The order of the low levels of Li₂⁴⁺ beside two charges −1/2 (square, R = 0.8 bohr)

Two electrons move in the continuum around fixed point charges: Li(1), Li(2), X(1) and X(2) go round a square of side R, where R = 0.8. In atomic units Ĥ = h₁ + h₂ + 1/r₁₂, with h = −∇²/2 − 3/r_Li(1) − 3/r_Li(2) + (1/2)/r_X(1) + (1/2)/r_X(2). Energies omit the Coulomb energy among the centres, −2·(3/2)/0.8 + (1/4)/0.8 + 9/0.8 − 2·(3/2)/1.1314 ≈ 5.161. The point group is C2v, with Li(1) at (0, 0.40, 0.11), Li(2) at (0, −0.40, 0.11), X(1) at (0, −0.40, −0.69) and X(2) at (0, 0.40, −0.69). Levels are numbered 1¹A₁, 2¹A₁, … in each sector. How much of their order can be proved?

Bounds are rounded outwards (lower ones down, upper ones up). Gaps come from the printed numbers.

The states of h below −0.63 are counted by the eigenvalues above 1 of its Birman–Schwinger kernel. Expanding that in 2024 Sturmians, with a bound on the rest, shows that eigenvalue number 31 is at most 0.966, so there are only 30: 13×a₁ + 7×b₂ + 7×b₁ + 3×a₂. Gaussian orbitals |i⟩ approximate those, and 2×b₂ + a₂ + 3×a₁ + b₁ more allow for correlation. Bounds on their residuals prove h ≥ Σ eᵢ|i⟩⟨i| − 0.63(1 − P), where P projects on all 37. These are the main ones used below, with their radius about the centre of |charge|, their mean inverse distance from each kind of centre (which shows where they sit) and their e:

orbital | √⟨r²⟩ | ⟨1/r_Li(1)⟩ | ⟨1/r_X(1)⟩ | e
1a₁ | 0.589 | 2.31 | 1.06 | −8.051
1b₂ | 0.772 | 2.17 | 0.99 | −5.200
1b₁ | 1.22 | 1.02 | 0.77 | −2.901
2a₁ | 1.36 | 0.99 | 0.75 | −2.790
3a₁ | 1.6 | 0.81 | 0.79 | −2.320
2b₂ | 2.2 | 0.70 | 0.50 | −1.772
4a₁ | 2.0 | 0.68 | 0.59 | −1.548

Without repulsion a configuration has its bare energy, the sum of its e. A state with an electron outside P is only known to lie above −8.051 − 0.63 = −8.681, a ceiling on every bound from these orbitals. Bazley's projection restores part of the repulsion: by Cauchy–Schwarz, 1/r₁₂ is at least the operator that is (Q r₁₂ Q)⁻¹ on a set Q of configurations and 0 elsewhere, so that replacement lowers every level. Here Q holds all 1369 products, and the true Ĥ in the same space gives upper bounds (38 s). Each gap is relative to the level's distance below the one-electron ion at −8.049.

level | leading configuration (uncertified) | its bare energy | lower | upper | gap
1¹A₁ | (1a₁)² 98% | −8.051 − 8.051 = −16.102 | −14.514 | −14.405 | 1.7%
1³B₂ | 1a₁ 1b₂ over 99% | −8.051 − 5.200 = −13.251 | −12.200 | −12.174 | 0.63%
1¹B₂ | 1a₁ 1b₂ 97% | −8.051 − 5.200 = −13.251 | −11.531 | −11.356 | 5.3%
1³B₁ | 1a₁ 1b₁ 97% | −8.051 − 2.901 = −10.952 | −10.097 | −10.073 | 1.2%
1³A₁ | 1a₁ 2a₁ 94% | −8.051 − 2.790 = −10.841 | −10.035 | −10.012 | 1.2%
1¹B₁ | 1a₁ 1b₁ 94% | −8.051 − 2.901 = −10.952 | −9.993 | −9.935 | 3.1%
2¹A₁ | 1a₁ 2a₁ 89% | −8.051 − 2.790 = −10.841 | −9.939 | −9.889 | 2.7%
2³A₁ | 1a₁ 3a₁ 93% | −8.051 − 2.320 = −10.371 | −9.697 | −9.680 | 1.0%
3¹A₁ | 1a₁ 3a₁ 89% | −8.051 − 2.320 = −10.371 | −9.633 | −9.594 | 2.5%
2³B₂ | 1a₁ 2b₂ 95% | −8.051 − 1.772 = −9.823 | −9.292 | −9.270 | 1.8%
2¹B₂ | 1a₁ 2b₂ 89% | −8.051 − 1.772 = −9.823 | −9.252 | −9.205 | 4.1%
4¹A₁ | 1a₁ 4a₁ 52% | −8.051 − 1.548 = −9.599 | −9.157 | −9.087 | 6.7%
3³A₁ | 1a₁ 4a₁ 89% | −8.051 − 1.548 = −9.599 | −9.039 | −9.013 | 2.7%

The same calculation puts every other level at −9.011 or above, so exactly 7·1 + 6·3 = 25 states lie lower, counting each level's spin and spatial degeneracy. The proved order is 1¹A₁ < 1³B₂ < 1¹B₂ < 1³B₁ < 1³A₁ < {1¹B₁, 2¹A₁} < 2³A₁ < 3¹A₁ < 2³B₂ < 2¹B₂ < 4¹A₁ < 3³A₁, with overlapping enclosures in braces. Repulsion puts 1³A₁ below 1¹B₁, although 1a₁ 2a₁ starts 0.111 above 1a₁ 1b₁.

Separate Temple–Lehmann bounds with correlated Gaussians narrow 1¹A₁ to [−14.4129899, −14.4129777], 1³B₂ to [−12.1757443, −12.1757169], 1¹B₂ to [−11.3752050, −11.3751479], 2¹A₁ to [−9.9005, −9.8981] and 3¹A₁ to [−9.6063, −9.6026]. That sharpens the order to 1¹A₁ < 1³B₂ < 1¹B₂ < 1³B₁ < 1³A₁ < 1¹B₁ < 2¹A₁ < 2³A₁ < 3¹A₁ < 2³B₂ < 2¹B₂ < 4¹A₁ < 3³A₁.

Where one configuration makes up at least half of both a triplet and a singlet of the same symmetry, the best of these enclosures test Hund's rule. The means are those of the pure configuration in each spin:

configuration | levels | ⟨r₁₂⟩ | ⟨1/r₁₂⟩ | singlet − triplet | lower level
1a₁ 1b₂ | 1³B₂, 1¹B₂ | 1.05, 0.676 | 1.09, 2.03 | [0.8005119, 0.8005964] | triplet
1a₁ 1b₁ | 1³B₁, 1¹B₁ | 1.29, 1.17 | 0.917, 1.12 | [0.080, 0.162] | triplet
1a₁ 2a₁ | 1³A₁, 2¹A₁ | 1.35, 1.25 | 0.878, 1.06 | [0.1115, 0.1369] | triplet
1a₁ 3a₁ | 2³A₁, 3¹A₁ | 1.66, 1.62 | 0.713, 0.837 | [0.0737, 0.0944] | triplet
1a₁ 2b₂ | 2³B₂, 2¹B₂ | 2.07, 2.06 | 0.580, 0.654 | [0.018, 0.087] | triplet
1a₁ 4a₁ | 3³A₁, 4¹A₁ | 1.89, 1.88 | 0.643, 0.679 | [−0.144, −0.048] | singlet